Casimir bounds for Mn₁₂ as a 12-site fragment of the face-centred cubic lattice

All 12 sites are Mn³⁺ (s = 2). H = Σ J Sᵢ·Sⱼ over 27 bonds (model values, cm⁻¹):
J = 4 on 1–2, 1–3, 1–4, 1–5, 1–7, 2–4, 2–6, 2–7, 2–8, 3–4, 3–5, 3–9, 4–6, 4–7, 4–9, 4–10, 5–7, 5–9, 6–8, 6–10, 7–8, 7–9, 7–10, 8–10, 9–10, 9–11, 10–12
Bound E₀, the lowest of its 2.4×10⁸ energies, by splitting H into solvable pieces.

Bounds are rounded outwards (lower ones down, upper ones up). Gaps, the slack and its shares come from the printed numbers.

If H is a sum of pieces, E₀ is at least the sum of their lowest eigenvalues. S(A) sums the spins on the sites A, so S(A)² = Σ s(s+1) + 2Σ Sᵢ·Sⱼ. Two such spins of sizes a and b, coupled to c (written a ⊗ b → c), have S(A)·S(B) = [c(c+1) − a(a+1) − b(b+1)]/2. Images are under the 4 symmetries generated by (3 5)(4 7)(6 8) and (1 2)(3 6)(5 8)(9 10)(11 12).

Minimizing each bond, E₀ ≥ −27×4×2×(2 + 1) = −648. That would need S₄·S(1,2,3,6,7,9,10) = −7×6 = −42, below its minimum −30.

A star is a site with some of its neighbours. A linear program shares the couplings among stars:
  2 S₄·S(1,2,3,6,7,9,10) ≥ −2×2×(14 + 1) = −60; likewise S₇·S(1,2,4,5,8,9,10)
  2 S₁·S(2,3,4,5,7) ≥ −2×2×(10 + 1) = −44; likewise S₂·S(1,4,6,7,8)
  2 S₃·S(1,4,5,9) ≥ −2×2×(8 + 1) = −36; likewise S₅·S(1,3,7,9), S₆·S(2,4,8,10) and S₈·S(2,6,7,10)
  2 S₉·S(3,5,10,11) ≥ −2×2×(8 + 1) = −36; likewise S₁₀·S(6,8,9,12)
  2 S₉·S(4,7,11) ≥ −2×2×(6 + 1) = −28; likewise S₁₀·S(4,7,12)
Pairs in several pieces get their full J: 2×2 = 4 on 1–2, 1–3, 1–4, 3–4, 3–5, 3–9, 4–7, 4–9, 9–10, 9–11 (and pairs equivalent by symmetry). So E₀ ≥ −2×60 − 2×44 − 4×36 − 2×36 − 2×28 = −480. No weights do better: ⟨Sᵢ·Sⱼ⟩ = −4 on 1–2, 1–3, 3–4, 3–9, 4–7, 4–9, 9–10; −5 on 1–4; −6 on 3–5, 9–11 (and images) obeys all such inequalities at this energy. But it makes S(1,2,4,7)² = 24 + 2×(−2×4 − 4×5) = −32, below its minimum 0.

Adding triangles and tetrahedra:
  2 S(1,2,4,7)² ≥ 0
  2 S(1,3,5)² ≥ 0; likewise S(2,6,8)²
  2 S(3,4,9)² ≥ 0; likewise S(4,6,10)², S(5,7,9)² and S(7,8,10)²
  2 S₉·S(10,11) ≥ −2×2×(4 + 1) = −20; likewise S₁₀·S(9,12)
  2 S₉·S₁₁ ≥ −2×2×(2 + 1) = −12; likewise S₁₀·S₁₂
Pairs in several pieces get their full J: 2×2 = 4 on 9–10, 9–11 (and pairs equivalent by symmetry). Subtract the squares' s(s+1) terms, 44×6 = 264. So E₀ ≥ −2×20 − 2×12 − 264 = −328. Bicliques such as S(1,9)·S(3,4,5,7) gain nothing.

Any state's mean energy bounds E₀ from above. A collinear state with 2, 4, 5, 10, 11 down frustrates 1–3, 1–7, 2–4, 3–9, 4–10, 6–8, 7–8, 7–9 and gives −19×16 + 8×16 = −176. In a coupled state Sᵢ acts as gᵢS(A) (projection theorem), with g = 1 at first. Joining A to B adds the energy K times the product S(A)·S(B), where K = Σ J gᵢgⱼ over the bonds between them:
  Align S(1,6,8) to 6: g = 1/3, inner bonds 4×4 = 16.
  Align S(3,7) to 4: g = 1/2.
  Align S(4,5) to 4: g = 1/2.
  Align S(9,12) to 4: g = 1/2.
  Align S(10,11) to 4: g = 1/2.
  S(1,6,8) with S₂, 6 ⊗ 2 → 4: product (20 − 42 − 6)/2 = −14, K = 3×4×(1/3) = 4, energy −56; g scales by (42 − 14)/20 = 7/5 and −2/5.
  S(1,2,6,8) with S(9,12), 4 ⊗ 4 → 8: product (72 − 20 − 20)/2 = 16, K = 0, energy 0; g scales by 1/2 and 1/2.
  S(3,7) with S(4,5), 4 ⊗ 4 → 3: product (12 − 20 − 20)/2 = −14, K = 4×4×(1/2)×(1/2) = 4, energy −56; g scales by 1/2 and 1/2.
  S(1,2,6,8,9,12) with S(3,4,5,7), 8 ⊗ 3 → 5: product (30 − 72 − 12)/2 = −27, K = 6×4×(7/30)×(1/4) + 2×4×(−1/5)×(1/4) + 4×4×(1/4)×(1/4) = 2, energy −54; g scales by (72 − 27)/30 = 3/2 and −1/2.
  S(1…9,12) with S(10,11), 5 ⊗ 4 → 1: product (2 − 30 − 20)/2 = −24, K = 2×4×(−1/8)×(1/2) + 2×4×(7/20)×(1/2) + 3×4×(3/8)×(1/2) = 3.15, energy −75.6.
So E₀ ≤ 16 − 2×56 − 54 − 75.6 = −225.6, with S = 1.

method | certified E₀ | relative gap to −254.86
27 bonds | ≥ −648.00 | 154%
+ 450 stars | ≥ −480.00 | 88%
+ 22 triangles and tetrahedra | ≥ −328.00 | 29%
+ 89 bicliques | ≥ −328.00 | 29%
+ mixtures of S(A)², S(B)², S(A)·S(B) on pairs, ≤ 6 connected sites, stars or bicliques (0.3 s) | ≥ −277.36 | 8.8%
SDP, ⟨O†O⟩ ≥ 0 for O linear in the spins (24 moments, <0.1 s) | ≥ −325.48 | 28%
SDP, O quadratic (651 moments, 0.6 s) | ≥ −258.42 | 1.4%
collinear | ≤ −176.00 | 31%
coupled | ≤ −225.60 | 11%
matrix-product state (80 multiplets kept, S = 0, 2 s) | ≤ −254.86 | 0

Uncertified ⟨Sᵢ·Sⱼ⟩, averaged over images, in the matrix-product state (coupled state in brackets): −4.50 (−4.67) on 1–2, −2.83 (−3.12) on 1–3, −0.17 (−0.11) on 1–4, −3.71 (−2.54) on 3–4, −1.50 (0.25) on 3–5, −2.61 (−2.94) on 3–9, −4.36 (−3.50) on 4–7, −0.16 (−0.09) on 4–9, −4.02 (−4.50) on 9–10, −4.93 (−4.50) on 9–11. The last split's slack, −254.86 + 328 = 73.14, divides among its pieces by how far their means in that state (from unrounded correlations) exceed their minima:
piece | mean | minimum | share with images
2 S(3,4,9)² | 10.06 | 0 | 55%
2 S(1,3,5)² | 7.3 | 0 | 20%
2 S(1,2,4,7)² | 9.8 | 0 | 13%
2 S₉·S(10,11) | −17.9 | −20 | 6%
2 S₉·S₁₁ | −9.9 | −12 | 6%